Bosons with attraction between neighbours on the body-centred cubic lattice at filling 1

Each site of the infinite body-centred cubic lattice holds any number of bosons, n = b†b. A site has 8 neighbours.
H = −Σ_⟨ij⟩ K_ij − ¼ Σ_⟨ij⟩ n_i n_j + Σ u_i, with K_ij = b_i†b_j + h.c. and u = 6n(n − 1).
Bound e, the lowest energy per site at mean density ⟨n⟩ = 1.

Bounds and percentage ranges are rounded outwards (lower ends down, upper ends up). Gaps and other percentages come from the printed numbers.

Anderson's bound writes H as a sum of overlapping cluster Hamiltonians h, each at least its lowest level. Single bonds need no chemical potential here. Each h conserves N = Σ n, so small N can be diagonalized (levels at or near the minimum are rounded down, to certified floors). For the tail of large N, h is bounded by a sum of one-site floors, since ±K_ij ≤ n_i + n_j, and 2n_i n_j ≤ n_i² + n_j².
A bond has h = −K₁₂ − ¼n₁n₂ + (1/8)(u₁ + u₂). On |1, 1⟩, |2, 0⟩ (symmetrized) it is [−1/4, −2; −2, 3/2]. For N = 0…4 the lowest levels are 0, −1, −1.5581, −1.5, −0.857. For whole n the floor is 0.625n² − 1.75n ≥ n − 3 on each end, so h ≥ N − 6, which is at least −1 from N = 5 on. So e ≥ 4 × (−1.5581) ≥ −6.233.

For the star of bonds around a site, let h be 0.54u + 0.46n at the centre, plus the mean of 0.46u + 1.23n − 4K − n n_centre over its 8 neighbours. For N = 0…12 the lowest levels are 0, −1.116, −1.792, −2.307, −2.712, −3.028, −3.262, −3.419, −3.4985, −3.4989, −3.419, −3.257, −3.014, and none is below −2.691 from there to N = 20. For whole n the floor is 2.74n² − 6.78n ≥ 0.7n − 4.74 on the centre and 0.2825n² − 0.69125n ≥ 0.7n − 1.6525 on each of 8 tips, so h ≥ 0.7N − 17.96, which is at least −3.26 from N = 21 on. The stars add up to H with u replaced by u + 1.69n, so e ≥ −1.69 − 3.4989 ≥ −5.189.

Trial states bound e from above. The best Gutzwiller product of one-site states that was found has probabilities P(0), P(1), … ≈ 0.228, 0.563, 0.190, 0.018, 0.001, <0.001, … with |⟨b⟩| = 0.93. From its unrounded amplitudes, on-site energy 2.969, neighbours' interaction −1 and hopping −6.903 give e ≤ −4.934. Products of clusters of 2 sites, holding 1/8 of the bonds, give −4.939. Those of 4 sites, holding 1/4 of the bonds, give −4.945.

In the table, a cluster's bonds first have equal weights within a class, each with its share of its ends. Then each u, n, K_ij and n_i n_j gets its own weight. The chemical potential is optimized for every entry. Sectors up to the listed N are certified one by one, on symmetric states, which hold the lowest level by Perron–Frobenius. Gaps from the reweighted bounds to −4.945 are relative to T = 6.90, the size of the hopping energy in the cluster product.
clusters | sites | N ≤ | states in the largest sector | e ≥ (equal) | e ≥ (reweighted) | gap | seconds
bonds | 2 | 24 | 13 | −6.233 | −6.233 | 19% | 0.07
4-rings | 4, 4 | 10 | 47 | −5.566 | −5.566 | 9.0% | 0.2
stars | 9 | 22 | 3262 | −5.193 | −5.189 | 3.5% | 1

Once averaged over the lattice's symmetries, a state has the same ⟨n⟩, ⟨u⟩ and ⟨K⟩ throughout each class, and reweighting exploits that. The optimum of the equally weighted stars has these uncertified averages:
part | averages | its best share of the class's u or K
α: 1 site of degree 8 | ⟨n⟩ = 1.00, ⟨u⟩ = 2.83 | 0.54
β: 8 sites of degree 1 | ⟨n⟩ = 1.00, ⟨u⟩ = 2.65 | 0.46
8 bonds α–β | ⟨K⟩ = 1.75 | 1.00
After reweighting, ⟨u⟩ = 2.75 on sites and ⟨K⟩ = 1.75 on bonds. Leaving the weights of n or of u unoptimized gives −5.190 or −5.193. With all weights free, also making equivalent sites agree on every P(n) up to n = 4 adds nothing visible. At the reweighted optimum (−5.189) the 9-site cluster has N = 9, and P(n) ≈ 0.214, 0.586, 0.186, 0.014, <0.001, … on a site of degree 8, against 0.227, 0.565, 0.190, 0.017, 0.001, <0.001, … in the cluster product. Thus −5.189 ≤ e ≤ −4.945, and the Gutzwiller bound is too high by 0.15% to 3.7% of T.

With the hopping scaled by s, using reweighted stars:
s | e ≥ | Gutzwiller e ≤ | its largest |⟨b⟩|
1/4 | −1.145 | −1.000 | 0
1/2 | −2.016 | −1.805 | 0.80
3/4 | −3.499 | −3.267 | 0.89
5/4 | −6.976 | −6.699 | 0.95
3/2 | −8.817 | −8.522 | 0.96
2 | −12.593 | −12.268 | 0.97
As e is concave in s, the true hopping energy at s = 1 is at least (−12.593 + 4.945)/1 = −7.648 and at most (−4.945 + 2.016)/0.5 = −5.858.